Sum-rule bounds on the Van Vleck susceptibility of F₂BH

F₂BH is planar (yz), with B–H in that order along the twofold axis z. It has B–F = 1.32 Å, B–H = 1.20 Å and ∠FBH = 121°. Ĥ is the Coulomb Hamiltonian of 8 electrons (16 more are frozen) in 8 orbitals: 1b₁² 1a₂² 4b₂² 6a₁² of Hartree–Fock (RHF) in aug-cc-pVDZ, and the 4 virtual combinations spanning their coupled response to a magnetic field along z. Its rounded integrals define a finite-basis problem, not the continuum one. Energies are in Eh, with totals counted from E(RHF) = −224.281 Eh. The Fock levels are 1b₁ −0.720 (85% on F), 1a₂ −0.667 (100% on F), 4b₂ −0.661 (100% on F), 6a₁ −0.560 (44% on H), v₁ 0.969, v₂ 1.009, v₃ 1.291 and v₄ 1.317. Percentages are uncertified weights of orbitals on sets of like atoms and, below, of vectors in excitations i → a of the RHF determinant (only the largest are listed).

ψ is the lowest of 468 ¹A₁ states (in C₂v). An excited state n, at ω above it, has strength s = |⟨n|L_z|ψ⟩|², with the electrons' angular momentum taken about the centre of nuclear charge. Bound ξ_zz = ½Σs/ω in atomic units, from the sums m_k = Σsωᵏ, which are expectation values in ψ, and a sharp floor under ω. Bounds are rounded outwards. Widths are taken from the printed bounds; other table entries, intermediate steps and diagnostics use unrounded values.

L_z takes ψ into 432 excited ¹A₂ states, as 34% 1a₂ → v₁, 32% 1b₁ → v₃ and 25% 4b₂ → v₂. The lowest (63% 1a₂ → v₁) has ω ≥ Δ = 1.258. Both ψ and Δ come from an untimed diagonalization, and are then verified. The sums are m₀ = 26.1181, m₁ = 37.3746, m₂ = 54.2231 and m₃ = 79.8770. Putting every ω at Δ gives Unsöld's ξ_zz ≤ ½m₀/Δ = 13.059/1.258 ≈ 10.4. The mean is a₁ = m₁/m₀ = 1.4310, so by convexity ξ_zz ≥ 13.059/1.4310 ≈ 9.12. With the variance b₁² = m₂/m₀ − a₁² ≈ 0.0284, the worst case is a 2×2 matrix with elements a₁, b₁ and a* that has one level at Δ. That needs a* = 1.258 + 0.0284/(1.4310 − 1.258) ≈ 1.422, so ξ_zz ≤ 13.059/(1.4310 − 0.0284/1.422) ≈ 9.26. From m₃ the true element is a₂ ≈ 1.653, and 13.059/(1.4310 − 0.0284/1.653) ≈ 9.2366 is a lower bound again. In general the sums through m_2k fix k Lanczos steps, and ξ_zz = ½m₀/(a₁ − b₁²/(a₂ − b₂²/…)). As the derivatives of 1/ω alternate in sign, this is too low when cut off after a_k (Gauss), and too high when closed by the a* that puts a pole at Δ (Radau):
k | a_k | b_k | a* | ξ_zz ≥ | ≤ | width/middle
1 | 1.431 | 0.1684 | 1.422 | 9.12 | 9.26 | 1.5%
2 | 1.653 | 0.3353 | 1.744 | 9.2366 | 9.2412 | 0.050%
3 | 3.054 | 0.5893 | 1.523 | 9.23920 | 9.23942 | 0.0024%

The 3 steps take 2 ms. At k = 2, Gauss puts the rounded strengths 20.25 at 1.340 and 5.86 at 1.744, and Radau 10.21 at 1.258, 15.05 at 1.513 and 0.85 at 2.057. The uncertified spectrum's main lines are 2.34 at 1.259 (63% 1a₂ → v₁), 16.0 at 1.336 (68% 4b₂ → v₂) and 5.83 at 1.707 (92% 1b₁ → v₃). Radau's pole at Δ gives 44% of its bound, but the real level only 10% of ξ_zz. The upper side has 41% of the unrounded slack.

For comparison, coupled Hartree–Fock with all electrons and all of aug-cc-pVDZ gives ξ_zz = 17.0 (uncertified).